An electron and a repulsive charge in a spherical cavity with a Neumann wall: local-energy bounds

In effective atomic units, H = −½∇² + 1/r acts in the 3D continuum region r < 6, with ∂ψ/∂r = 0 at r = 6. Bound E, the lowest level with ℓ = 3, from both sides. Levels are counted within that sector.

Bounds, including intermediate ones, are rounded outwards (lower ones down, upper ones up). Gaps and shortfalls come from the printed numbers.

Since 1/r ≥ 1/6, and the lowest level without it is at least 0.283, E ≥ 0.4496.

Put r = 6x and write the radial function as r³ f(x). On 0 < x < 1,
  Hf = [−x f″ − 8f′ + 12f]/(72x).
The boundary condition is f′(1) = −3f(1). If f > 0 inside, E lies between the extremes of the local energy e = Hf/f (Barta). For e to stay finite, f needs f′(0) = (3/2)f(0) (the cusp).

For f = a₀ + a₁x + a₂x² that means 3a₀ − 2a₁ = 0 and 3a₀ + 4a₁ + 5a₂ = 0, so f = 10 + 15x − 18x². Then e = (7 − 3x)/(10 + 15x − 18x²), which is least near x = 0.62 and greatest at x = 0, so 0.415 ≤ E ≤ 0.7.

Degree 6 allows:
  f = 22 + 33x − 20x² − 48x³ + 3x⁴ + 38x⁵ − 15x⁶,
  f′ = 33 − 40x − 144x² + 12x³ + 190x⁴ − 90x⁵,
  f″ = −40 − 288x + 36x² + 760x³ − 450x⁴,
  72x·Hf = 756x + 1200x² − 708x³ − 2244x⁴ + 1626x⁵ − 180x⁶,
  e = (126 + 200x − 118x² − 374x³ + 271x⁴ − 30x⁵)/(264 + 396x − 240x² − 576x³ + 36x⁴ + 456x⁵ − 180x⁶).
Expand both polynomials in x^j(1 − x)^(6 − j):
j | numerator | denominator | ratio
0 | 126 | 264 | 0.47727
1 | 956 | 1980 | 0.48283
2 | 2772 | 5700 | 0.48632
3 | 3674 | 7704 | 0.47690
4 | 2331 | 4788 | 0.48684
5 | 674 | 1404 | 0.48006
6 | 75 | 156 | 0.48077
The denominators are positive, so f has no other zero and e is a weighted mean of the ratios. Rows 3 and 4, rounded outwards, prove 0.47689 ≤ E ≤ 0.48685. Subdivision sharpens that to 0.47727 ≤ E ≤ 0.48256, with e least at x = 0.

The next level in the sector is Δ ≈ 0.821 higher. Polynomials fitted to flatten e about a numerical solution's energy, checked exactly, give:
degree | lower | upper | gap/Δ | seconds
4 | 0.472 | 0.486 | 0.017 | 0.007
6 | 0.48124 | 0.48173 | 6.0e-4 | 0.01
8 | 0.4814661 | 0.4814755 | 1.1e-5 | 0.01
10 | 0.48147082 | 0.48147094 | 1.5e-7 | 0.02

At E ≈ 0.4815 the eigenfunction's series begins 1 + 1.5x − 0.926x² − 2.10x³ + 0.156x⁴ + 1.25x⁵, and f/22 begins 1 + 1.5x − 0.909x² − 2.18x³ + 0.136x⁴ + 1.73x⁵. The printed f of degree 6 has ⟨r⟩ ≈ 5.171, against 5.172 for the eigenfunction (both uncertified). Its bounds are 0.0064 Δ apart, while its mean energy is only 3.4e-7 Δ above E (from unrounded values). The comparison bound falls short of the best upper bound by 0.039 Δ (potential's minimum).

Local-energy bounds on the same level as the outer wall moves:
outer wall's r | lower | upper
4.2 | 0.86165 | 0.86166
5.4 | 0.57005 | 0.57006
6 | 0.48147 | 0.48148
7.8 | 0.31983 | 0.31984